Enclosing the natural occupation numbers of quartet MgN

MgN has a bond of 2.09 Å, with z pointing from Mg to N. Ĥ is the Coulomb Hamiltonian of 7 electrons (12 more are frozen) in 8 orbitals: 5σ² 6σ² 7σ¹ 2π² of Hartree–Fock (ROHF) in cc-pVTZ, and the 3 virtual combinations closest to the ANO-RCC-MB space. Its rounded integrals define a finite-basis problem, not the continuum one. Energies are in mEh, with totals counted from E(ROHF) = −253.996 Eh. The spin-averaged Fock levels are 5σ −889 (89% on N), 6σ −371 (85% on N), 7σ −125 (92% on Mg), 2π −115 (97% on N), 3π 92 (97% on Mg) and 8σ 234 (82% on Mg). Percentages are uncertified weights of orbitals on atoms and, below, of vectors in excitations i → a of the ROHF determinant (only the largest are listed).

ψ is the lowest of 352 ⁴A₂ states (in C₂v), and n₁ ≥ … ≥ n₈ are the eigenvalues of its spin-summed one-electron density matrix. Given sharp floors L under its energy and β under the next level, bound them from the energies E and occupations of trial states φ: Ritz vectors in the Hartree–Fock determinant's Krylov spaces. Bounds are rounded outwards. Widths are taken from the printed bounds; other table entries, intermediate steps and diagnostics use unrounded values.

As an exception, sums of occupations come from their rounded bounds. The margin (±) from Weyl's inequality is rounded up.

The second ⁴A₂ level (66% 6σ → 7σ), rounded down, is β = 73. A verified Cholesky factorization of Ĥ − β plus a rank-one term proves that only ψ lies below it (this step needs the whole matrix, and is not timed below). A converged Temple bound gives L ≈ −23.315. By Eckart, the angle between φ and ψ has sin²θ ≤ (E − L)/(β − L). Half of any orbital's occupation is a probability, sin²α, and no measurement separates two states by more than their angle, so α moves by at most θ. By min–max this holds for each n_k.

Krylov 8 lies 0.76956 above L, so θ ≤ arcsin √(0.76956/96.315) ≈ 0.08951. Its n₆ = 0.0318 has α = 0.1265, so ψ's lies between 2 sin²(0.1265 − θ) and 2 sin²(0.1265 + θ), in [0.002, 0.092]. Its n₂ = 1.9500 has α = 1.4120, so ψ's lies between 2 sin²(1.4120 − θ) and 2 sin²(1.4120 + θ), in [1.879, 1.991]. Weyl's inequality with the trace distance gives only n₆ = 0.0318 ± 0.179, which does not even prove it positive. The last column divides by the uncertified true n₆ = 0.0330.
φ | dimension | ms to find φ | E − L | θ ≤ | true θ (uncertified) | n₂ of φ | of ψ | n₆ of φ | of ψ | width/n₆
ROHF | 1 | <0.1 | 23.3 | 0.515 | 0.28 | 2 | [1.515, 2] | 0 | [0, 0.485] | 15
Krylov 2 | 2 | 1 | 8.73 | 0.306 | 0.23 | 1.9836 | [1.701, 2] | 0.0146 | [0, 0.291] | 8.8
Krylov 4 | 4 | 2 | 3.56 | 0.194 | 0.17 | 1.9666 | [1.798, 2] | 0.0267 | [0, 0.186] | 5.6
Krylov 6 | 6 | 2 | 1.79 | 0.137 | 0.12 | 1.9565 | [1.842, 2] | 0.0307 | [0, 0.134] | 4.1
Krylov 8 | 8 | 3 | 0.770 | 0.0896 | 0.073 | 1.9500 | [1.879, 1.991] | 0.0318 | [0.002, 0.092] | 2.7
Krylov 12 | 12 | 4 | 0.0572 | 0.0244 | 0.014 | 1.9460 | [1.929, 1.961] | 0.0320 | [0.020, 0.046] | 0.79
Krylov 16 | 16 | 4 | 0.00453 | 0.00686 | 0.0037 | 1.9454 | [1.9408, 1.9498] | 0.0327 | [0.0293, 0.0363] | 0.21

With Krylov 16's θ ≤ 0.00686:
occupation | φ's natural orbital | in φ | α | in ψ
n₁ | 92% 5σ | 1.9946 | 1.5187 | [1.9930, 1.9960]
n₂ | 90% 6σ | 1.9454 | 1.4048 | [1.9408, 1.9498]
n₃, n₄ | 100% 2π | 0.9978 | 0.7843 | [0.984, 1.012]
n₅ | 97% 7σ | 0.9915 | 0.7811 | [0.977, 1.006]
n₆ | 99% 8σ | 0.0327 | 0.1283 | [0.0293, 0.0363]
n₇, n₈ | 100% 3π | 0.0201 | 0.1005 | [0.0174, 0.0230]

The weak occupations, from n₆ on, add up to [0.064, 0.083], while 7 less the others gives [0.024, 0.122]. Between 0.02 and 1.98, a common rule for choosing active orbitals, lie n₂ to n₆, and n₇ and n₈ remain undecided. Lowering L by 0.1 would widen n₆ to [0.018, 0.052], by 1 to [0.001, 0.104] and by 10 to [0, 0.363].

Varying Mg–N, with new orbitals, Krylov 16 gives:
Mg–N | E − L | β − L | θ ≤ | n₂ of φ | of ψ | n₆ of φ | of ψ
1.80 Å | 0.00130 | 120 | 0.00330 | 1.9740 (6σ) | [1.9724, 1.9755] | 0.0150 (8σ) | [0.0138, 0.0162]
2.09 Å | 0.00453 | 96 | 0.00686 | 1.9454 (6σ) | [1.9408, 1.9498] | 0.0327 (8σ) | [0.0293, 0.0363]
2.40 Å | 0.0137 | 76 | 0.0135 | 1.8896 (6σ) | [1.877, 1.902] | 0.0598 (8σ) | [0.051, 0.070]

So n₆ rises at each step from 1.80 Å to 2.40 Å.